A triangle in the magnetic field B = 10

The vertices are (0, 0), (4, 1) and (3, 2). Bound the lowest eigenvalue λ₁ of the continuum (−i∇ − A)², with curl A = B and hard walls.

Bounds, including that on |A|, are rounded outwards (lower ones down, upper ones up). Percentages come from the printed bounds.

The flux is 10×2.5/2π = 3.98 quanta. Take A = B(0.2x − 0.8y + 0.5, 0.2x − 0.2y − 0.3).

corner | A/B | squared
(0, 0) | (0.5, −0.3) | 0.34
(4, 1) | (0.5, 0.3) | 0.34
(3, 2) | (−0.5, −0.1) | 0.26

So |A| ≤ 0.584B, and by the triangle inequality no √λₙ moves faster than 0.584 per unit of B. If the bound so carried for level n exceeds Ritz value n − 1, Lehmann–Goerisch restores tight lower bounds below n. Each step thus spends at least one level. At B = 0, where Lehmann–Goerisch starts the chain from Liu's bound on a higher level, 12.864 ≤ λ₁ ≤ 12.865. Each row carries one bound to the next field, checks it against the Ritz value below it, and encloses λ₁ there.

at the old B | new B | carried bound | Ritz | λ₁
λ₃₃ ≥ 211.7 | 0.1 | (√211.7 − 0.0584)² ≥ 210.0 | λ₃₂ ≤ 205.4 | 12.86 to 12.87
λ₃₀ ≥ 196.4 | 0.2 | (√196.4 − 0.0584)² ≥ 194.7 | λ₂₉ ≤ 188.8 | 12.86 to 12.87
λ₂₈ ≥ 183.4 | 0.3 | (√183.4 − 0.0584)² ≥ 181.8 | λ₂₇ ≤ 179.6 | 12.86 to 12.87
λ₂₆ ≥ 173.6 | 0.4 | (√173.6 − 0.0584)² ≥ 172.0 | λ₂₅ ≤ 165.4 | 12.86 to 12.87
λ₂₄ ≥ 161.7 | 0.5 | (√161.7 − 0.0584)² ≥ 160.2 | λ₂₃ ≤ 156.7 | 12.87 to 12.88
λ₂₂ ≥ 150.9 | 1 | (√150.9 − 0.292)² ≥ 143.8 | λ₂₁ ≤ 140.2 | 12.88 to 12.89
λ₂₀ ≥ 137.3 | 1.1 | (√137.3 − 0.0584)² ≥ 135.9 | λ₁₉ ≤ 134.0 | 12.89 to 12.90
λ₁₉ ≥ 131.6 | 1.2 | (√131.6 − 0.0584)² ≥ 130.2 | λ₁₈ ≤ 127.9 | 12.90 to 12.91
λ₁₈ ≥ 126.6 | 1.7 | (√126.6 − 0.292)² ≥ 120.1 | λ₁₇ ≤ 118.8 | 12.93 to 12.94
λ₁₆ ≥ 115.7 | 2.2 | (√115.7 − 0.292)² ≥ 109.5 | λ₁₅ ≤ 108.9 | 12.98 to 12.99
λ₁₅ ≥ 107.8 | 2.8 | (√107.8 − 0.3504)² ≥ 100.6 | λ₁₄ ≤ 100.2 | 13.05 to 13.06
λ₁₃ ≥ 97.36 | 3.5 | (√97.36 − 0.4088)² ≥ 89.45 | λ₁₂ ≤ 88.67 | 13.16 to 13.17
λ₁₂ ≥ 88.41 | 4.1 | (√88.41 − 0.3504)² ≥ 81.94 | λ₁₁ ≤ 81.37 | 13.27 to 13.28
λ₁₀ ≥ 79.75 | 4.9 | (√79.75 − 0.4672)² ≥ 71.62 | λ₉ ≤ 70.70 | 13.44 to 13.45
λ₉ ≥ 70.62 | 5.4 | (√70.62 − 0.292)² ≥ 65.79 | λ₈ ≤ 64.67 | 13.57 to 13.58
λ₈ ≥ 64.61 | 6.1 | (√64.61 − 0.4088)² ≥ 58.20 | λ₇ ≤ 57.54 | 13.76 to 13.77
λ₇ ≥ 57.50 | 6.9 | (√57.50 − 0.4672)² ≥ 50.63 | λ₆ ≤ 50.24 | 14.01 to 14.02
λ₆ ≥ 50.20 | 7.5 | (√50.20 − 0.3504)² ≥ 45.35 | λ₅ ≤ 44.79 | 14.22 to 14.23
λ₅ ≥ 44.77 | 8.4 | (√44.77 − 0.5256)² ≥ 38.01 | λ₄ ≤ 37.76 | 14.56 to 14.57
λ₄ ≥ 37.73 | 9.6 | (√37.73 − 0.7008)² ≥ 29.61 | λ₃ ≤ 29.23 | 15.06 to 15.07
λ₃ ≥ 29.22 | 10 | (√29.22 − 0.2336)² ≥ 26.74 | λ₂ ≤ 21.72 | 15.2484 to 15.2486

After 21 steps with 726 quintic functions (6.9 s), 15.2484 ≤ λ₁ ≤ 15.2486, a width of 0.0084% of the magnetic shift, which is about 15.2486 − 12.864 = 2.3846. Also 21.71 ≤ λ₂ ≤ 21.72. The Landau bound λ₁ ≥ B reaches 66% of λ₁, and the diamagnetic bound, which is the field-free 12.864, reaches 84%. Uncertified, the field-free state has the position covariance C ≈ [0.101, 0.0248; 0.0248, 0.0436], so its shift B² det C/tr C ≈ 2.62 in the best linear gauge is 1.10 times the true one.